Cutting an acyclic C₁₄H₁₆ cation into fragments: lower bounds in the Hubbard model

The neutral parent is C₁₄H₁₆, with the SMILES [CH2]C(=C)C=C(C=CC=C)C(=C)C([CH2])=C. Its 14 carbons, numbered in that order, have one π orbital each, and the 13 bonds are 1–2–3, 4–5–6–7–8–9, 10–11, 12–13, 2–4, 5–10, 10–12 and 12–14. The Hamiltonian is H = −t Σ hᵢⱼ + U Σ nᵢ↑nᵢ↓, where hᵢⱼ = Σσ (c†ᵢσ cⱼσ + h.c.) hops along a bond. Here t = 1 and U = 12, so energies are in units of t.

We bound E₀, the lowest energy of this finite lattice model with 13 π electrons, using interacting pieces of at most six atoms.

Bounds are rounded outwards (lower ones down, upper ones up, after a tiny safety margin that can shift even round values). Gaps and percentages come from the printed numbers.

From above, the best determinant found, with Sᶻ = 3/2, gives −3.401 and a matrix-product state of bond dimension 200 gives E₀ ≤ −4.688, with a hopping energy of −7.02. For a lower bound, put xᵢ = nᵢ − 1 and qᵢ = xᵢ²/2. Since Σxᵢ = −1, the on-site terms equal 12Σqᵢ − 6, and any multiple μ(Σxᵢ + 1) can be subtracted. If H is cut into pieces, E₀ is at least the sum of their lowest eigenvalues, each taken over all electron numbers N and spins S (Anderson's bound).

Start with the bonds. Each term is shared equally among those of the 13 pieces that contain it. Here μ = −5.4, which leaves a constant of −0.6. Like pieces share a row.

piece | how many | N, S | energy ≥
−h₁₂ + 12q₁ + 4q₂ + 5.4x₁ + 1.8x₂ | 5 | 1, 1/2 | −0.620
−h₂₄ + 4q₂ + 6q₄ + 1.8x₂ + 2.7x₄ | 3 | 1, 1/2 | −0.752
−h₅,₁₀ + 4(q₅ + q₁₀) + 1.8(x₅ + x₁₀) | 2 | 2, 0 | −0.829
−h₆₇ + 6(q₆ + q₇) + 2.7(x₆ + x₇) | 2 | 1, 1/2 | −0.701
−h₈₉ + 6q₈ + 12q₉ + 2.7x₈ + 5.4x₉ | 1 | 1, 1/2 | −0.562

So E₀ ≥ −0.6 − 5×0.620 − 3×0.752 − 2×0.829 − 2×0.701 − 0.562 = −9.578. The pieces' ground states disagree: ⟨q₁₀⟩ is 0.073 in {5, 10} but 0.299 in {10, 11} (the symmetry-averaged trial state has 0.099). Moving a little of a term to the piece where it contributes the higher energy raises the sum.

The next table tunes the shares, then adds a free-electron piece that spans the whole graph (its minimum is −Σ|one-electron levels|), and then lets overlapping pieces trade terms Sᵢ·Sⱼ, xᵢxⱼ and longer hops that cancel in the sum. Each entry has its own tuned μ. A piece that lies inside a larger one is dropped.

pieces | how many | atoms in each | equal | tuned | free piece | trades | gap/hopping energy | seconds
bonds | 13 | 2 | −9.061 | −9.012 | −8.929 | −8.929 | 60% | 2.3
stars (an atom and its neighbours) | 8 | 3–4 | −6.004 | −5.337 | −5.337 | −5.332 | 9.2% | 4.8
connected triples | 16 | 3 | −6.650 | −6.110 | −6.110 | −6.102 | 20% | 6.5
connected sets of four | 20 | 4 | −6.457 | −5.208 | −5.207 | −5.188 | 7.1% | 22
bonds with all their neighbours | 7 | 4–6 | −5.823 | −4.978 | −4.978 | −4.938 | 3.6% | 26

For the bonds with all their neighbours, the three steps remove 74%, 0% and 4% of the equal shares' gap.

Here is a whole certificate on the bonds with all their neighbours, with the shares from the column “tuned” rounded. Here μ = −4.38, which leaves a constant of −1.62. A piece's slack is its mean in the trial state less its bound.

piece | copies | N, S | energy ≥ | slack
−(h₁₂ + h₂₃ + h₂₄) − 0.3h₄₅ + 12(q₁ + q₂ + q₃) + 7.91q₄ + 1.44q₅ + 4.38(x₁ + x₂ + x₃) + 2.97x₄ + 0.55x₅ | 1 | 5, 1/2 | −0.780 | 0.046
0.01(q₄ + q₅) | 1 | 2, 0 or 2, 1 | −0.001 | 0.003
−0.36(h₄₅ + h₆₇) − 0.65h₅₆ − 0.25h₅,₁₀ + 2.16q₄ + 4.93q₅ + 5.7q₆ + 2.52q₇ + 0.95q₁₀ + 0.75x₄ + 1.85x₅ + 1.89x₆ + 0.86x₇ + 0.29x₁₀ | 1 | 4, 0 | −0.499 | 0.099
−0.34h₄₅ − 0.35h₅₆ − 0.48h₅,₁₀ − 0.36h₁₀,₁₁ − 0.15h₁₀,₁₂ + 1.92q₄ + 4.58q₅ + 1.9q₆ + 4.07q₁₀ + 4.38q₁₁ + 0.53q₁₂ + 0.66x₄ + 1.66x₅ + 0.57x₆ + 1.51x₁₀ + 1.6x₁₁ + 0.14x₁₂ | 1 | 5, 1/2 | −0.480 | 0.075
0.01q₅ + 0.02(q₆ + q₇) + 0.01(x₆ + x₇) | 1 | tie, 1 to 3 electrons | −0.001 | 0.003
−0.27h₅,₁₀ − 0.64h₁₀,₁₁ − 0.85h₁₀,₁₂ − (h₁₂,₁₃ + h₁₂,₁₄) + 1.03q₅ + 6.98q₁₀ + 7.62q₁₁ + 11.47q₁₂ + 12(q₁₃ + q₁₄) + 0.32x₅ + 2.58x₁₀ + 2.78x₁₁ + 4.24x₁₂ + 4.38(x₁₃ + x₁₄) | 1 | 6, 0 | −0.895 | 0.041
−0.64h₆₇ − (h₇₈ + h₈₉) + 4.38q₆ + 9.46q₇ + 12(q₈ + q₉) + 1.91x₆ + 3.51x₇ + 4.38(x₈ + x₉) | 1 | 3, 1/2 | −0.718 | 0.038

So E₀ ≥ −1.62 − 0.780 − 0.001 − 0.499 − 0.480 − 0.001 − 0.895 − 0.718 = −4.994. The slacks add up to 0.305, which is this certificate's gap up to rounding, and 32% of that lies in the piece on {4, 5, 6, 7, 10}. The best entry in the table of all the cuts gives −4.938 ≤ E₀ ≤ −4.688.